A lower bound worked in full for the oxyallyl radical anion (C₃H₄O⁻) with C1–C2 at 2.9 Å, (3e, 3o)

The model geometry is planar C2v, with these bond lengths in Å: C1–C2, C2–C3 1.44; C2–O 1.26; C1–H1, C3–H4 1.09; C1–H2, C3–H3 1.09. Angles: C3–C2–C1 113°, H1–C1–C2 120°, H2–C1–C2 122°. Dihedral: C3–C2–C1–H1 180°. From there C1–C2 is set to 2.9 Å, the pieces moving rigidly. H is the Coulomb Hamiltonian of 3 electrons in the 3 natural orbitals of a ²A″ CASSCF/6-31G solution, with 14 inner orbitals (12 a′, 2 a″) kept full.

Orbitals (Cs labels; main atomic weights):
1 (a′): σ(C1–C2); C1 2p 44%, C2 2p 21%, C1 2s 15%
2 (a″): C1 2pπ
3 (a′): σ*(C1–C2); C2 2p 31%, C1 2p 28%, O 2p 13%

With E_pq = Σ_σ a†_pσ a_qσ, and leaving out the constant energy of the nuclei and inner orbitals, H = Σ h_pq E_pq + ½ Σ (pq|rs)(E_pq E_rs − δ_qr E_ps). The integrals below, rounded to whole millihartrees (mEh), define this finite model, whose lower bounds say nothing about the continuum. Those not related to them by permutation symmetry are zero.
h₁₁ = −867, h₂₂ = −932, h₃₃ = −704, h₁₃ = 258
(11|11) = 401, (22|22) = 564, (33|33) = 408, (11|22) = 372, (11|33) = 393, (22|33) = 343
(12|12) = 28, (13|13) = 167, (23|23) = 23
(11|13) = −61, (12|23) = −25, (13|22) = −165, (13|33) = −17

Enclose its lowest doublet energy E by a trial state and a certificate short enough to check.

Energy bounds are rounded outwards (lower ones down, upper ones up), and floors on eigenvalues and the certificate's constant are rounded down. Gaps come from the printed energies.

The determinant Φ with occupations |210⟩ has E₀ = 2h₁₁ + h₂₂ + (11|11) + 2(11|22) − (12|12) = −1549. These orthogonal functions have its spin:
E₃₁²Φ/2, with coupling to Φ (13|13) = 167, lies −2h₁₁ + 2h₃₃ − (11|11) + (33|33) − 2(11|22) + 2(22|33) + (12|12) − (23|23) = 280 above it
E₂₁E₃₂Φ, with squared norm 2 and coupling to Φ −h₁₃ − (11|13) + 2(12|23) − (13|22) = −82
On Φ and these, H − E₀ has the lower triangle [0; 167, 280; −82, −51, 174]. The coefficients 1, −0.43, 0.17 give E ≤ −1549 − 107.2432/1.2427 ≤ −1635.29. Full CI, which is numerically exact, gives E ≤ −1642.600, so the correlation energy E₀ − E is 93.600 mEh.

On 3 electrons, H is a sum over pairs of K = (h + h′)/2 + v, where h and h′ act on the pair's two electrons and v is their repulsion. A doublet has on average 1.5 singlet and 1.5 triplet pairs. Each costs at least K's lowest eigenvalue for its spin (the D condition). The normalized pair 11 has 2×(−867)/2 + 401 = −466.0, and 12 has (−867 − 932)/2 + 372 ± 28. Here are K's blocks, as rounded lower triangles, each with a floor on its eigenvalues that was proved by exact elimination.
Singlet 11, 13, 22, 33: [−466.0; 96.2, −225.5; 28.0, −35.4, −368.0; 167.0, 158.4, 23.0, −296.0] ≥ −569.2
Singlet 12, 23: [−499.5; −61.0, −452.0] ≥ −541.3
Triplet 12, 23: [−555.5; 11.0, −498.0] ≥ −557.6
Triplet 13: −559.5
So E ≥ −1.5×569.2 − 1.5×559.5 ≥ −1693.1, a gap of 54% of the correlation energy.

Holes give the Q condition. The full shell has the Fock elements F₁₁ = −867 + 401 + 2×372 − 28 + 2×393 − 167 = 869, F₂₂ = −932 + 564 + 2×372 − 28 + 2×343 − 23 = 1011, F₃₃ = −704 + 408 + 2×393 − 167 + 2×343 − 23 = 986 and F₁₃ = −125, and the energy tr(h + F) = 363. Its 3 holes have −F for h and the same repulsion, and form 1.5 singlet and 1.5 triplet pairs.
Singlet 11, 13, 22, 33: [−468.0; 2.1, −367.5; 28.0, −35.4, −447.0; 167.0, 64.3, 23.0, −578.0] ≥ −706.9
Singlet 12, 23: [−540.0; −127.5, −632.5] ≥ −721.9
Triplet 12, 23: [−596.0; 77.5, −678.5] ≥ −725.1
Triplet 13: −701.5
So E ≥ 363 − 1.5×721.9 − 1.5×725.1 = −1807.5, a gap of 176%.

Subtracting squares first does better. Let γ_pq = ⟨E_pq⟩ and Γ_pq,rs = Σ_στ ⟨a†_pσ a†_qτ a_sτ a_rσ⟩ = Γ_qp,sr = Γ_rs,pq in a real state, so that ⟨H⟩ = Σ h_pq γ_pq + ½ Σ (pr|qs) Γ_pq,rs. ‖B‖² is ⟨B†B⟩ summed over any spin components, and P†_pq = a†_p↑a†_q↓ + a†_q↑a†_p↓ (one term if p = q).
s₁ = ‖P†₁₃ + 0.89P†₁₁ + 0.46P†₃₃‖² = 3.0037 − 1.7921γ₁₁ − 1.2116γ₃₃ − 2.7γ₁₃ + 0.39605Γ₁₁,₁₁ + Γ₁₃,₁₃ + Γ₁₃,₃₁ + 0.1058Γ₃₃,₃₃ + 1.78Γ₁₁,₁₃ + 0.4094Γ₁₁,₃₃ + 0.92Γ₁₃,₃₃
s₂ = ‖P†₁₃ − 0.89P†₁₁ − 0.44P†₃₃‖² = 2.9857 − 1.7921γ₁₁ − 1.1936γ₃₃ + 2.66γ₁₃ + 0.39605Γ₁₁,₁₁ + Γ₁₃,₁₃ + Γ₁₃,₃₁ + 0.0968Γ₃₃,₃₃ − 1.78Γ₁₁,₁₃ + 0.3916Γ₁₁,₃₃ − 0.88Γ₁₃,₃₃
s₃ = ‖P†₁₁ + 0.51P†₃₃ + 0.48P†₂₂‖² = 1.4905 − γ₁₁ − 0.2304γ₂₂ − 0.2601γ₃₃ + 0.5Γ₁₁,₁₁ + 0.1152Γ₂₂,₂₂ + 0.13005Γ₃₃,₃₃ + 0.48Γ₁₁,₂₂ + 0.51Γ₁₁,₃₃ + 0.2448Γ₂₂,₃₃
s₄ = ‖P†₁₂ − 0.51P†₂₃‖² = 2.5202 − γ₁₁ − 1.2601γ₂₂ − 0.2601γ₃₃ + 1.02γ₁₃ + Γ₁₂,₁₂ + Γ₁₂,₂₁ + 0.2601Γ₂₃,₂₃ + 0.2601Γ₂₃,₃₂ − 1.02Γ₁₂,₂₃ − 1.02Γ₁₂,₃₂
s₅ = ‖P†₂₂ − 0.38P†₁₁ − 0.19P†₃₃‖² = 1.1805 − 0.1444γ₁₁ − γ₂₂ − 0.0361γ₃₃ + 0.0722Γ₁₁,₁₁ + 0.5Γ₂₂,₂₂ + 0.01805Γ₃₃,₃₃ − 0.38Γ₁₁,₂₂ + 0.0722Γ₁₁,₃₃ − 0.19Γ₂₂,₃₃

In ⟨H⟩ − 50.9s₁ − 24.4s₂ − 64.3s₃ − 28s₄ − 23s₅, these coefficients change:
constant: −3.0037×50.9 − 2.9857×24.4 − 1.4905×64.3 − 2.5202×28 − 1.1805×23 ≥ −419.3
γ₁₁: −867 + 1.7921×50.9 + 1.7921×24.4 + 64.3 + 28 + 0.1444×23 ≈ −636.43
γ₂₂: −932 + 0.2304×64.3 + 1.2601×28 + 23 ≈ −858.9
γ₃₃: −704 + 1.2116×50.9 + 1.1936×24.4 + 0.2601×64.3 + 0.2601×28 + 0.0361×23 ≈ −588.37
γ₁₃: 516 + 2.7×50.9 − 2.66×24.4 − 1.02×28 ≈ 559.97
Γ₁₁,₁₁: 200.5 − 0.39605×50.9 − 0.39605×24.4 − 0.5×64.3 − 0.0722×23 ≈ 136.87
Γ₁₂,₁₂: 372 − 28 = 344
Γ₁₂,₂₁: 28 − 28 = 0
Γ₁₃,₁₃: 393 − 50.9 − 24.4 = 317.7
Γ₁₃,₃₁: 167 − 50.9 − 24.4 = 91.7
Γ₂₂,₂₂: 282 − 0.1152×64.3 − 0.5×23 ≈ 263.09
Γ₂₃,₂₃: 343 − 0.2601×28 ≈ 335.72
Γ₂₃,₃₂: 23 − 0.2601×28 ≈ 15.72
Γ₃₃,₃₃: 204 − 0.1058×50.9 − 0.0968×24.4 − 0.13005×64.3 − 0.01805×23 ≈ 187.48
Γ₁₁,₁₃: −122 − 1.78×50.9 + 1.78×24.4 = −169.17
Γ₁₁,₂₂: 28 − 0.48×64.3 + 0.38×23 ≈ 5.88
Γ₁₁,₃₃: 167 − 0.4094×50.9 − 0.3916×24.4 − 0.51×64.3 − 0.0722×23 ≈ 102.15
Γ₁₂,₂₃: −50 + 1.02×28 = −21.44
Γ₁₂,₃₂: −330 + 1.02×28 = −301.44
Γ₁₃,₃₃: −34 − 0.92×50.9 + 0.88×24.4 ≈ −59.36
Γ₂₂,₃₃: 23 − 0.2448×64.3 + 0.19×23 ≈ 11.63
Sharing each, unrounded, among its equal moments gives new integrals, and a new K.
Singlet 11, 13, 22, 33: [−362.70; 78.36, −203.00; 5.88, −35.36, −332.72; 102.15, 156.01, 11.63, −213.42] ≥ −414.59
Singlet 12, 23: [−403.67; −21.45, −372.20] ≥ −414.54
Triplet 12, 23: [−403.67; 0.01, −403.64] ≥ −403.68
Triplet 13: at least −386.41
So E ≥ −419.3 − 1.5×414.59 − 1.5×403.68 ≥ −1646.71, a gap of 4.4%, and with the short trial state −1646.71 ≤ E ≤ −1635.29.

What each square buys, with the weights optimized afresh each time:
square | E ≥ with those up to it | E ≥ with all but it
s₁ | −1678.7 | −1684.7
s₂ | −1661.1 | −1654.5
s₃ | −1656.1 | −1657.8
s₄ | −1648.1 | −1656.1
s₅ | −1646.7 | −1648.1

A semidefinite program over all squares of aa, a†a† and a†a (DQG) certifies −1646.10 (a gap of 3.7%, in 0.02 s). Adding T1 and T2′, the sums of two squares of cubic operators whose three-electron terms cancel, gives −1642.601 (exact but for rounding).